Lowest level of a hexomino with repulsive, free and hard walls

· · A ·
· · B C
D E F ·

In the union of these 6 unit squares, a particle has the energy ∫|∇ψ|² + ∮αψ², so that ∂ψ/∂n + αψ = 0 on the boundary. Here α = ∞ (hard, ψ = 0) along the top of DE; α = 0 (free, or Neumann) along the left of AB; and α = 5 on every other wall. Bound the lowest eigenvalue λ, in the continuum. Also bound s = ∫ψ² over the walls with α = 5, for the normalized ground state.

Bounds are rounded outwards (lower ones down, upper ones up). Gaps and the bounds on s come from the printed numbers.

Along a straight run of squares, the energy per unit probability is at least the lowest level of an interval with the same length and end coefficients.

direction | runs | length | α at the ends | level ≥
along x | A | 1 | 0, 5 | 1.726
along x | BC | 2 | 0, 5 | 0.510
along x | DEF | 3 | 5, 5 | 0.856
along y | ABF | 3 | 5, 5 | 0.856
along y | C | 1 | 5, 5 | 5.218
along y | D, E | 1 | 5, ∞ | 7.041

No square's two runs are cheaper than B's, so slicing gives λ ≥ 1.366.

From above, try a piecewise bilinear ψ with these corner values:

 ·  ·  5  1  ·
 ·  · 19  5  0
 0  0  0  3  0
 0  0  0  0  ·

Summed over A to F, ∫|∇ψ|² = (1072 + 1132 + 106 + 0 + 0 + 36)/6 = 391 and ∫ψ² = (2536 + 2134 + 196 + 0 + 0 + 36)/36 = 817/6. The integral of ψ² is 35 where α = 5. So λ ≤ 3396/817 ≤ 4.157.

Hersch's method gives each shared edge its own number p, and adds p∫ψ² over that edge to the energy on one side and −p∫ψ² on the other, which changes nothing in total. Each square then separates into intervals with these Robin coefficients at their ends (α at walls), and λ is at least the lowest square's level. The table gives each interval's two coefficients and its ground state, with rounded constants and coordinates measured within the square, and adds up the exact levels, each rounded down.

square | x ends: ground state | y ends: ground state | level ≥
A | (0, 5): cos(1.31x) | (−0.5, 5): sin(0.880(1−y) + 0.17) | 1.726 + 0.774 = 2.500
B | (0, 1.7): cos(1.03x) | (1.3, 0.5): cos(1.21y − 0.82) | 1.055 + 1.468 = 2.523
C | (−1.7, 5): sinh(1.64(1−x) + 0.34) | (5, 5): sin(2.28y + 0.43) | −2.676 + 5.218 = 2.542
D | (5, −2.1): sinh(2.07x + 0.44) | (5, ∞): sin(2.65(1−y)) | −4.296 + 7.041 = 2.745
E | (2.1, −2.1): exp(2.1x) | (5, ∞): sin(2.65(1−y)) | −4.410 + 7.041 = 2.631
F | (2.1, 5): sin(2.00(1−x) + 0.38) | (5, −1.3): sinh(1.14y + 0.23) | 4.000 − 1.310 = 2.690

Hence λ ≥ 2.500, set by A. Subdividing tightens this. Each row below uses the optimal p on its grid for the lower bound, and Rayleigh–Ritz with piecewise biquadratic functions for the upper one. Graded parts grow as 1:3:5:… from both ends.

parts per side | numbers p | functions | lower | upper | gap/upper | time
1 | 5 | 34 | 2.536 | 2.973 | 15% | 8 ms
2 equal | 34 | 116 | 2.584 | 2.905 | 11% | 20 ms
4 graded | 164 | 424 | 2.692 | 2.837 | 5.1% | 30 ms
8 graded | 712 | 1616 | 2.747 | 2.810 | 2.2% | 0.1 s
16 graded | 2960 | 6304 | 2.773 | 2.800 | 0.96% | 0.3 s

If α = 5 is changed to β, the old ground state shows that the new level is at most 2.800 + (β − 5)s.

β | lower | upper | hence
2.5 | 2.259 | 2.290 | s ≤ 0.217
4.5 | 2.697 | 2.734 | s ≤ 0.206
5.5 | 2.823 | 2.863 | s ≥ 0.0460
7.5 | 2.994 | 3.036 | s ≥ 0.0776

The best biquadratic trial state has s = 0.128, with 32.4% along the right of A, 23.2% along the top of A, 15.1% along the top of C, 12.3% along the right of F and 17.0% along the other four.